Density-matrix bounds for ClSN as N–S–Cl bends, (8e, 7o)

The model geometry is Cs, with these bond lengths in Å: N–S 1.46; S–Cl 2.20. Angle: Cl–S–N 118°. From there the angle N–S–Cl is set to θ = 90°, 105°, 120°, 135°, 150°, 165° and 180°. At each point H is the Coulomb Hamiltonian of 8 electrons in the 7 natural orbitals of a ¹A′ CASSCF/cc-pVDZ solution, with 16 inner orbitals (13 a′, 3 a″) kept full. This finite model is defined by its integrals in double precision, and its lower bounds say nothing about the continuum.

Orbitals at 120° (Cs labels; main atomic weights):
1 (a′): mainly s; N 2s 76%, S 3p 13%
2 (a′): σ(N–S); N 2p 62%, S 3p 34%
3 (a′): in-plane π(N–S); N 2p 67%, S 3p 17%
4 (a″): π(N–S); S 3p 55%, N 2p 42%
5 (a″): π*(N–S); N 2p 58%, S 3p 39%
6 (a′): in-plane π*(N–S); S 3p 39%, N 2p 31%
7 (a′): σ*(N–S); S 3p 41%, N 2p 27%

E(θ) is H's lowest singlet eigenvalue, in millihartree (mEh) from −911.383 hartree. The correlation energy will mean its depth below the restricted Hartree–Fock solution of H that is reached from Φ, the closed-shell determinant of these orbitals with most weight in that state. How do the lower bounds hold up along this path, and do MP2 or coupled cluster fall below them?

Energy bounds are rounded outwards (lower ones down, upper ones up), and MP2, CCSD and CCSD(T) energies towards E. The bounds' gaps, and the percentages that follow, come from the printed numbers.

⟨H⟩ is linear in the one- and two-electron density matrices (the moments), so its minimum under conditions that every state obeys is a lower bound, here certified in interval arithmetic. The minimizing moments are called the optimum. With annihilators a, occupations n = a†a and their total N, ⟨B†B⟩ ≥ 0 for any linear combination B of monomials aa (D), a†a† (Q) or a†a (G). For aaa (T1) or a†aa (T2), the three-electron terms cancel in ⟨B†B + BB†⟩ ≥ 0. The moments are spin-invariant, and obey the sum rules ⟨X(N − 8)⟩ = ⟨XS_z⟩ = 0 for X = 1 or a†a.

Full CI gives the trial state Ψ (¹A′), which is numerically exact, so the gaps below are the lower bounds' own slack.
θ | natural occupations | weight of Φ | correlation energy | E ≤
90° | 1.99 1.97 1.93 1.92 0.08 0.07 0.03 | 0.91 | 127 | −102.297
105° | 1.99 1.97 1.94 1.93 0.08 0.06 0.03 | 0.92 | 126 | −127.651
120° | 1.99 1.97 1.94 1.93 0.08 0.06 0.03 | 0.92 | 129 | −132.689
135° | 1.99 1.97 1.93 1.92 0.08 0.07 0.03 | 0.91 | 133 | −124.062
150° | 1.99 1.97 1.92 1.92 0.09 0.08 0.03 | 0.91 | 138 | −106.462
165° | 1.99 1.97 1.92 1.92 0.09 0.09 0.03 | 0.90 | 142 | −86.075
180° | 1.99 1.97 1.92 1.92 0.09 0.09 0.03 | 0.90 | 144 | −75.403

Lower bounds, with each gap as a share of the correlation energy:
θ | DQ | DQG | DQG+T1 | DQG+T1+T2
90° | −783 (536%) | −110.79 (6.7%) | −107.57 (4.2%) | −103.228 (0.73%)
105° | −799 (533%) | −135.77 (6.4%) | −132.70 (4.0%) | −128.525 (0.69%)
120° | −803 (520%) | −140.80 (6.3%) | −137.74 (3.9%) | −133.583 (0.69%)
135° | −799 (507%) | −132.43 (6.3%) | −129.27 (3.9%) | −125.024 (0.72%)
150° | −789 (495%) | −115.13 (6.3%) | −111.91 (3.9%) | −107.514 (0.76%)
165° | −779 (488%) | −94.69 (6.1%) | −91.66 (3.9%) | −87.213 (0.80%)
180° | −775 (486%) | −83.52 (5.6%) | −80.92 (3.8%) | −76.575 (0.81%)
mean seconds | 0.06 | 0.1 | 0.2 | 1.5

Next is the DQG optimum, uncertified. An eigenvalue is the least value of a condition's mean square over B with coefficients of norm 1 (– if above −10⁻⁵).
θ | DQG gap | largest difference from Ψ's occupations | T1 eigenvalue | T2 eigenvalue | gap closed by T1
90° | 8.493 | 0.016 | −0.0065 | −0.010 | 38%
105° | 8.119 | 0.016 | −0.0062 | −0.0090 | 38%
120° | 8.111 | 0.015 | −0.0060 | −0.0087 | 38%
135° | 8.368 | 0.014 | −0.0059 | −0.0086 | 38%
150° | 8.668 | 0.014 | −0.0061 | −0.0089 | 37%
165° | 8.615 | 0.014 | −0.0062 | −0.0094 | 35%
180° | 8.117 | 0.013 | −0.0059 | −0.0093 | 32%

At 120°, Ψ has the leading weights |2222000⟩ 0.916, |2211110⟩ 0.019, |2220200⟩ 0.019 (digits are occupations of that point's natural orbitals, in order). The DQG optimum violates T1, for example on orbitals 1 [mainly s], 4 [π(N–S)] and 5 [π*(N–S)]. Take B₁ = a₄↑a₁↓a₁↑ and B₂ = a₅↓a₅↑a₄↑ (braces are anticommutators).
rounded mean of | Ψ | DQG
{B₁†, B₁} = n₁↑n₁↓n₄↑ + (1−n₁↑)(1−n₁↓)(1−n₄↑) = 1 − n₁↑ − n₁↓ − n₄↑ + n₁↑n₁↓ + n₁↑n₄↑ + n₁↓n₄↑ | 0.9575 | 0.9545
{B₂†, B₂} = n₄↑n₅↑n₅↓ + (1−n₄↑)(1−n₅↑)(1−n₅↓) | 0.0049 | 0.0019
{B₁†, B₂} = [n₄↑ + (1−n₄↑)]a†₁↑a†₁↓a₅↓a₅↑ = a†₁↑a†₁↓a₅↓a₅↑ | −0.0543 | −0.0638
In the last column the cross term's size exceeds the Cauchy–Schwarz limit √(0.9545×0.0019) = 0.0426. For B = B₁ + 11B₂, ⟨B†B + BB†⟩ = 0.9545 + 121×0.0019 − 22×0.0638 = −0.2192, against 0.3558 in Ψ. Alone, this 2×2 block gives E ≥ −140.77, closing 0.4% of the gap.

That optimum also violates T2, for example on orbitals 3 [in-plane π(N–S)], 5 [π*(N–S)] and 6 [in-plane π*(N–S)]. For B = a†₅↓a₆↑a₃↑, {B†, B} = n₃↑(1−n₅↓)n₆↑ + (1−n₃↑)n₅↓(1−n₆↑) = n₅↓ − n₃↑n₅↓ + n₃↑n₆↑ − n₅↓n₆↑ has the mean 0.0024 in Ψ, but −0.0015 in that optimum. Alone, this inequality gives E ≥ −140.78, closing 0.2% of the gap.

At 150°, where the DQG gap is largest in mEh, Ψ has the leading weights |2222000⟩ 0.908, |2211110⟩ 0.022, |2220200⟩ 0.020. The DQG optimum violates T1, for example on orbitals 2 [σ(N–S)], 3 [in-plane π(N–S)] and 7 [σ*(N–S)]. For B = a₇↑a₃↑a₂↑, {B†, B} = n₂↑n₃↑n₇↑ + (1−n₂↑)(1−n₃↑)(1−n₇↑) = 1 − n₂↑ − n₃↑ − n₇↑ + n₂↑n₃↑ + n₂↑n₇↑ + n₃↑n₇↑ has the mean 0.0006 in Ψ, but −0.0015 in that optimum. Alone, this inequality gives E ≥ −115.07, closing 0.7% of the gap.

That optimum also violates T2, for example on orbitals 2 [σ(N–S)], 5 [π*(N–S)] and 7 [σ*(N–S)]. For B = a†₅↓a₇↑a₂↑, {B†, B} = n₂↑(1−n₅↓)n₇↑ + (1−n₂↑)n₅↓(1−n₇↑) = n₅↓ − n₂↑n₅↓ + n₂↑n₇↑ − n₅↓n₇↑ has the mean 0.0011 in Ψ, but −0.0010 in that optimum. Alone, this inequality gains next to nothing.

At 180°, Ψ has the leading weights |2222000⟩ 0.904, |2211110⟩ 0.023, |2202200⟩ 0.020. The DQG optimum violates T2, for example on orbitals 3, 4 [π(N–S)] and 6 [π*(N–S)]. Take B₁ = a†₃↑a₆↑a₄↑ and B₂ = a†₃↓a₆↓a₄↑.
rounded mean of | Ψ | DQG
{B₁†, B₁} = (1−n₃↑)n₄↑n₆↑ + n₃↑(1−n₄↑)(1−n₆↑) = n₃↑ − n₃↑n₄↑ − n₃↑n₆↑ + n₄↑n₆↑ | 0.0039 | 0.0048
{B₂†, B₂} = (1−n₃↓)n₄↑n₆↓ + n₃↓(1−n₄↑)(1−n₆↓) | 0.0103 | 0.0042
{B₁†, B₂} = −[n₄↑ + (1−n₄↑)]a†₃↓a†₆↑a₆↓a₃↑ = −a†₃↓a†₆↑a₆↓a₃↑ | −0.0038 | −0.0068
In the last column the cross term's size exceeds the Cauchy–Schwarz limit √(0.0048×0.0042) = 0.0045. For B = B₁ + B₂, ⟨B†B + BB†⟩ = 0.0048 + 0.0042 − 2×0.0068 = −0.0046, against 0.0066 in Ψ. Alone, this 2×2 block, the better of two tried, gives E ≥ −83.47, closing 0.6% of the gap.

MP2, CCSD (iterated from the CISD amplitudes) and CCSD(T) are floating-point values for the same H, on the restricted Hartree–Fock solution that Φ relaxes to. A value below a lower bound is marked with the first rung that shows it. Unmarked values lie above E.
θ | HOMO–LUMO gap (hartree) | MP2 | CCSD | CCSD(T)
90° | 0.60 | −91.2 | −99.0 | −100.92
105° | 0.61 | −119.0 | −124.6 | −126.27
120° | 0.61 | −126.3 | −129.7 | −131.20
135° | 0.61 | −120.2 | −121.0 | −122.37
150° | 0.61 | −105.72 | −103.3 | −104.47
165° | 0.62 | −88.6 < DQG+T1+T2 | −82.9 | −83.8
180° | 0.63 | −79.4 < DQG+T1+T2 | −72.3 | −73.0
MP2 is below this H's exact energy at 165° and 180°, at 180° by at least −76.575 − (−79.4) = 2.825 mEh (2.0% of the correlation energy).

One point's lower bound and another's upper bound enclose E(180°) − E(120°), which the trial energies put at 57.286.
conditions | at least | at most | width over that
DQG | −83.52 − (−132.689) = 49.169 | −75.403 − (−140.80) = 65.397 | 28%
DQG+T1 | −80.92 − (−132.689) = 51.769 | −75.403 − (−137.74) = 62.337 | 18%
DQG+T1+T2 | −76.575 − (−132.689) = 56.114 | −75.403 − (−133.583) = 58.18 | 3.6%
DQG+T1+T2 proves that 120° is the lowest of these points in this orbital space, whereas DQG+T1 cannot rule out 105°.